Zero-range trimers of two identical ⁴He bosons and one ²³Na atom

Two identical ⁴He bosons and one ²³Na atom are at rest in the continuum, with orbital angular momentum L = 0. Units are such that ħ²/2m = 1 and 4/23. The ⁴He–²³Na and ⁴He–⁴He pairs have zero-range s-wave forces, which act only while the third particle's wave number q is below Λ = 1. The scattering length is a₁ = −30, −100, −3000, ∞, 1000, 200 or 40 for the first, with a₂ = 30. Enclose the trimers' energies E = −B.

Bounds and ranges are rounded outwards (lower ends down, upper ends up), with λ and each entry of Schur's maximum rounded up. Percentage excesses come from the printed bounds.

Counting levels. Below the dimer threshold, the number of levels under −B equals the number of eigenvalues above 1 of the Skorniakov–Ter-Martirosian kernel K(q, q′) on 0 < q < Λ (Birman–Schwinger). With k = ħ²/2m, a pair ij and its spectator l have kinetic energy κp² + νq², where κ = kᵢ + kⱼ and ν = kₗ + kᵢkⱼ/κ, and d(q) is the pair's inverse scattering amplitude. Passing a particle k from a pair κ to a pair κ′ contributes w/(π sin φ) times the Legendre function Q₀(z) = artanh(1/z), where sin φ = k/√(κκ′) and w counts the exchanges:
⁴He–²³Na has κ = 27/23 and ν = 31/27, so d₁(q) = √(0.9781q² + (23/27)B) − 1/a₁;
⁴He–⁴He has κ = 2 and ν = 31/46, so d₂(q) = √((31/92)q² + (1/2)B) − 1/a₂;
w = 1 and sin φ ≈ 0.1481 give K₁₁ ≈ 2.149 Q₀[((27/23)q² + (27/23)q′² + B)/((8/23)qq′)]/√(d₁(q) d₁(q′));
w = √2 and sin φ ≈ 0.6526 give K₁₂ ≈ 0.6898 Q₀[(2q² + (27/23)q′² + B)/(2qq′)]/√(d₁(q) d₂(q′)).
K is symmetric, and its other blocks vanish. These decimals are rounded, and everything is calculated from the unrounded κ, ν and sin φ.

Scale invariance. At B = 1/a = 0 and without the cut-off, each block multiplies q^(is − 1/2) by 2w sinh(φs)/[s sin 2φ cosh(πs/2)], with q measured in units of √κ. At s = 0 these form the matrix [1.0149, 2.0336; 2.0336, 0], whose top eigenvalue is at most λ = 2.604. It falls to 1 at s₀ ∈ [1.07662, 1.07663], so when every a is infinite there is an Efimov tower, with energy ratios tending to exp(2π/s₀) ≈ 342.4. Since Q₀ is positive and falls as B grows, Schur's test rules out levels below −B if d(q) ≥ λq√(ν/κ) for all q < Λ. Take a₁ = 40, where the threshold is at B ≈ 0.002222. The worst q is Λ, so B ≤ max of κ(λΛ√(ν/κ) + 1/a)² − νΛ², that is of 6.79 and 4.10.

Sharper tests. A trace of K² or K⁴ below 1 also excludes levels. For two-sided bounds, K is interpolated at n Gauss points on each of about 5 panels (more at shallower depths). Analyticity bounds the error in the Hilbert–Schmidt norm by a δ ∝ 3⁻ⁿ, and no eigenvalue moves by more. For the lowest level:
test | B ≥ | B ≤ | its excess over the best lower bound | time
Schur's test | – | 6.79 | 9291% | <0.01 s
tr K² < 1 | – | 0.119 | 65% | 0.06 s
tr K⁴ < 1 | – | 0.0805 | 11% | 0.05 s
n = 7, δ ≈ 0.093 | 0.049 | 0.11 | 52% | 0.08 s
n = 10, δ ≈ 0.0035 | 0.0712 | 0.0734 | 1.5% | 0.08 s
n = 14, δ ≈ 4.3×10⁻⁵ | 0.072292 | 0.072319 | 0.019% | 0.08 s
n = 19, δ ≈ 1.8×10⁻⁷ | 0.07230538 | 0.07230562 | 0.00033% | 0.1 s
At that level K's largest eigenvalues in size are about 1.000, −0.617, 0.172, −0.113 and 0.031; all but the 1 are slack in the traces. The leading eigenvector is 62% ⁴He–²³Na and 38% ⁴He–⁴He. As the depth below threshold shrinks, the three highest eigenvalues rise (uncertified; the trace runs over all, unrounded):
depth | first | second | third | tr K²
7 | 0.0305 | 8.6×10⁻⁵ | 3.6×10⁻⁷ | 0.001283
0.7 | 0.3252 | 0.0150 | 0.00089 | 0.1449
0.07 | 1.000 | 0.1724 | 0.0314 | 1.426
0.007 | 1.636 | 0.5127 | 0.1507 | 4.153
0.0007 | 2.114 | 0.8480 | 0.3000 | 7.591
7×10⁻⁶ | 2.435 | 1.048 | 0.3907 | 10.71
7×10⁻⁸ | 2.469 | 1.067 | 0.3988 | 11.09

The spectrum, with n = 19 (14 for the last column) and up to five levels. Depths are measured from the threshold.
a₁ | threshold B | depths of the levels | any other is shallower than
−30 | 0.002222 | [0.05302, 0.05303] | 2×10⁻⁷
−100 | 0.002222 | [0.05947, 0.05948] | 2×10⁻⁷
−3000 | 0.002222 | [0.06228, 0.06229] | 2×10⁻⁷
∞ | 0.002222 | [0.06238, 0.06239] | 2×10⁻⁷
1000 | 0.002222 | [0.06268, 0.06269] | 2×10⁻⁷
200 | 0.002222 | [0.06387, 0.06388] | 2×10⁻⁷
40 | 0.002222 | [0.07008, 0.07009]; [7.200×10⁻⁵, 7.202×10⁻⁵] | 2×10⁻⁷